Two strictly correlated electrons in a double dot

In the continuous plane, the density ρ is a sum of normalized Gaussians ∝ exp(−a|r − R|²) with centres R on the z axis: weight 1 with a = 1 at z = 0 and weight 1 with a = 1 at z = 2. At distance d the two electrons repel with 1/d. V is the least mean repulsion of any plan, a joint distribution of their positions with density ρ.

Bounds on V are rounded outwards (lower ones down, upper ones up). Percentages come from the printed numbers.

Let s be the distance from the z axis. Each electron has ⟨z⟩ = 1, a variance of 1.50 in z, and ⟨s²⟩ = 0.500. The mean d² is at most 4(1.50 + 0.500), which would need a fixed centre of mass. As 1/d is falling and convex in d², V ≥ 0.353, which misses by 10% of V (in percentages, the best upper bound below stands for V). Independent electrons would repel by 0.919 (uncertified).

Putting them on opposite sides of the axis keeps ρ and maximizes d² = (z − z′)² + (s + s′)², which leaves a transport problem in the half-plane of (z, s). On a mesh, a plan that pairs cells gives an upper bound. A bilinear Kantorovich potential with u(r) + u(r′) ≤ 1/d everywhere gives V ≥ ∫ρu. Both allow for the curvature of 1/d, at most 2/d³, inside the cells, and for the density beyond the mesh.
cells | V ≥ | V ≤ | gap/V | time
18×6 | 0.360 | 0.398 | 9.7% | 0.3 s
30×10 | 0.3850 | 0.3940 | 2.3% | 0.5 s
48×16 | 0.39024 | 0.39278 | 0.65% | 3 s
72×24 | 0.39141 | 0.39240 | 0.25% | 24 s
108×36 | 0.39179 | 0.39223 | 0.11% | 280 s

Moving the dots, with their shapes fixed (72×24 cells):
centres | V ≥ | V ≤
0, 0.5 | 0.5489 | 0.5512
0, 1 | 0.5048 | 0.5067
0, 3 | 0.2982 | 0.2988

The rest is uncertified, from the finest mesh. For an electron at a given z, the table has the density per unit length, the mean number to its left, its partner's mean position and distance, u on and off the axis, and half the Hartree potential on the axis, which an independent partner would give. Only the potentials' slopes are comparable.
z | per length | number to the left | partner's z | distance | u, s = 0 | u, s = 0.6 | ½v_H
−1 | 0.21 | 0.08 | 1.5 | 2.6 | 0.087 | 0.073 | 0.74
−0.5 | 0.44 | 0.24 | 1.8 | 2.6 | 0.162 | 0.143 | 1.00
0 | 0.57 | 0.50 | 2.2 | 2.5 | 0.237 | 0.213 | 1.16
0.5 | 0.50 | 0.78 | 2.4 | 2.5 | 0.311 | 0.277 | 1.17
1 | 0.42 | 1.00 | 0.9 | 2.7 | 0.371 | 0.320 | 1.14
1.5 | 0.50 | 1.22 | −0.4 | 2.5 | 0.312 | 0.278 | 1.17
2 | 0.57 | 1.50 | −0.2 | 2.5 | 0.237 | 0.213 | 1.16
2.5 | 0.44 | 1.76 | 0.2 | 2.6 | 0.162 | 0.143 | 1.00
3 | 0.21 | 1.92 | 0.5 | 2.6 | 0.088 | 0.073 | 0.74

The plan has a correlation coefficient of −0.60 along the axis and −0.76 across it. Its mean d² is 6.5550, against the limit of 8.00, and d has mean 2.5567 and spread 0.14. With 1.00 electrons below z = 1, both lie on one side of it with probability 0.002; the least possible is 0, and independence gives 0.50.